Heat-bath dynamics of the paths of a 3-state Markov chain

A doubly infinite sequence of the letters a, b, c is a stationary Markov chain, whose transition matrix is [[3,2,1], [2,1,3], [2,2,2]]/6. At rate 1 each site is redrawn given all the others. Bound the generator's gap Δ in equilibrium.

All bounds are rounded outwards (lower ones down, upper ones up). The percentage width comes from the printed bounds, as does the percentage after “at least”, which is rounded down.

Minus the generator is H = Σhᵢ, with projectors hᵢ = 1 − (conditional average over site i). In each context, with a dot for that site, the odds of a:b:c are
9:4:2 in a·a
3:1:1 in a·b
3:6:2 in a·c
3:1:3 in b·a
4:1:6 in b·b
2:3:6 in b·c
3:2:2 in c·a
2:1:2 in c·b
1:3:2 in c·c

Path coupling gives Δ ≥ κ if a one-site difference between two copies always heals faster, by κ, than it spreads. The difference heals at rate 1, and spreads at the total variation by which it shifts a neighbour's law. When the site beyond is a, b, c, that is:
difference | left | right | worst total
a/b | 1/15, 9/77, 4/35 | 31/105, 19/55, 4/11 | 37/77
a/c | 18/55, 19/77, 11/42 | 6/35, 1/5, 5/33 | 29/55
b/c | 19/55, 2/11, 3/10 | 1/7, 8/55, 5/22 | 63/110
So κ = 1 − 63/110 = 47/110.

H² is H plus anticommutators, and only nearby ones can be negative. They obey {hᵢ,hⱼ} ≥ −c(hᵢ + hⱼ), with c the largest canonical correlation below 1 between the two sites, given the rest. The leading cases, one for each nonzero value:
context | joint weights | c²
a··a | [[27,12,6], [12,4,12], [6,4,4]] | (175x − 1)(385x − 36) = 0, x = 36/385
a··b | [[9,3,3], [4,1,6], [2,1,2]] | 226875x² − 25700x + 108 = 0, x = 0.1089
a··c | [[9,18,6], [4,6,12], [2,6,4]] | 598950x² − 74195x + 324 = 0, x = 0.1193
b··a | [[9,4,2], [3,1,3], [9,6,6]] | 622545x² − 40348x + 324 = 0, x = 0.05542
b··b | [[12,4,4], [4,1,6], [12,6,12]] | 232925x² − 17215x + 108 = 0, x = 0.06699
b··c | [[6,12,4], [2,3,6], [6,18,12]] | 204974x² − 15125x + 108 = 0, x = 0.06578
c··a | [[9,4,2], [6,2,6], [6,4,4]] | 154350x² − 12859x + 108 = 0, x = 0.07383
c··b | [[6,2,2], [4,1,6], [4,2,4]] | 57750x² − 5365x + 36 = 0, x = 0.08562
c··c | [[3,6,2], [2,3,6], [2,6,4]] | 38115x² − 3938x + 27 = 0, x = 0.09593
So c ≤ 0.346: H² ≥ (1 − 2c)H gives Δ ≥ 0.308.

The transfer matrix on a, b, c is [[3,2,1], [2,1,3], [2,2,2]]/6. From (6x + 1)(6x − 1)(x − 1) = 0 its top eigenvalue is 1, with left vector (14, 10, 11) and right (1, 1, 1). So P(aa) = 1/5, P(ab) = 2/15, P(ac) = 1/15, P(ba) = 2/21, P(bb) = 1/21, P(bc) = 1/7, P(ca) = 11/105, P(cb) = 11/105, P(cc) = 11/105.

Upper bounds. A test function Σₓe^(ikx)uₓ gives Δ ≤ f/S, its Dirichlet form over its variance, per site. Below, [w] is 1 where the string w occurs and 0 elsewhere. For u = [a] − [c] at k = 0, f sums probability × rate × |change|² over one direction of each move that contributes: a(b→a)a 2/45 × 3/5 × 1; a(b→a)b 1/45 × 3/5 × 1; a(b→a)c 1/15 × 3/11 × 1; a(c→a)a 1/45 × 3/5 × 4; a(c→a)b 1/45 × 3/5 × 4; a(c→a)c 1/45 × 3/11 × 4; a(c→b)a 1/45 × 4/15 × 1; a(c→b)b 1/45 × 1/5 × 1; a(c→b)c 1/45 × 6/11 × 1; b(b→a)a 1/63 × 3/7 × 1; b(b→a)b 1/126 × 4/11 × 1; b(b→a)c 1/42 × 2/11 × 1; b(c→a)a 1/21 × 3/7 × 4; b(c→a)b 1/21 × 4/11 × 4; b(c→a)c 1/21 × 2/11 × 4; b(c→b)a 1/21 × 1/7 × 1; b(c→b)b 1/21 × 1/11 × 1; b(c→b)c 1/21 × 3/11 × 1; c(b→a)a 11/315 × 3/7 × 1; c(b→a)b 11/630 × 2/5 × 1; c(b→a)c 11/210 × 1/6 × 1; c(c→a)a 11/315 × 3/7 × 4; c(c→a)b 11/315 × 2/5 × 4; c(c→a)c 11/315 × 1/6 × 4; c(c→b)a 11/315 × 2/7 × 1; c(c→b)b 11/315 × 1/5 × 1; c(c→b)c 11/315 × 1/2 × 1. S is the Fourier sum of the covariances at all distances. The best few distinct bounds from each length of string, with k the best multiple of π/2 or π/3 for each u:
u | mean | covariance at distance 0, 1, … | k | S | f | Δ ≤
[a] | 2/5 | 6/25, 1/25, 1/150 | 0 | 42/125 | 0.217 | 0.646
[b] | 2/7 | 10/49, −5/147, 5/882 | π | 2/7 | 0.184 | 0.644
[a] − [c] | 3/35 | 866/1225, 463/3675, 433/22050 | 0 | 1.0065 | 0.63937 | 0.636
[b] − [c] | −1/35 | 734/1225, −353/3675, 367/22050 | π | 1018/1225 | 0.5409 | 0.651
[aa] | 1/5 | 4/25, 3/50, 1/100 | 0 | 38/125 | 516/1925 | 0.882
[bc] | 1/7 | 6/49, −1/49, 1/294 | π | 6/35 | 0.1703 | 0.994
[aaa] | 1/10 | 9/100, 1/25, 3/200 | 0 | 103/500 | 901/3850 | 1.14
[bcb] | 1/21 | 20/441, −1/441, 5/882 | π | 4/63 | 2032/24255 | 508/385
Optimizing u on 2, 3, 4, 5 sites (6, 18, 54, 162 parameters, 0.2 s) gives Δ ≤ 0.6184, 0.61636, 0.61634, 0.61634 at k = π.

Lower bounds. Let εₘ be the least nonzero level of m consecutive terms with the worst fixed boundary. Terms more than 1 apart commute, so their products are ≥ 0, and ‖h‖ ≤ 1. Squaring the block and adding its translates, as Knabe did, then gives Δ ≥ (mεₘ − 1)/(m − 1). Gosset and Mozgunov's weights j(m + 1 − j) on the terms give (35/32)(ε₅ − 1/7) at m = 5. A semidefinite program also finds a γ for which H² − γH splits into positive m-term pieces and positive distant products, so Δ ≥ γ.
m | largest matrix | εₘ ≥ | that boundary | Knabe | Gosset–Mozgunov | unknowns in the program | γ | seconds
2 | 9 | 0.6545 | a…c | 0.309 | 0.309 | 27 | 0.593 | 0.05
3 | 27 | 0.6528 | a…c | 0.4792 | 0.49 | 324 | 0.61537 | 0.2
4 | 81 | 0.6337 | a…c | 0.5116 | 0.516 | – | not run | 0.04
5 | 243 | 0.6331 | a…c | 0.541 | 0.536 | – | not run | 0.3

So 0.61537 ≤ Δ ≤ 0.61634, a width of 0.16% of the upper bound. The level ε₅ exceeds Δ by at least 2.7%.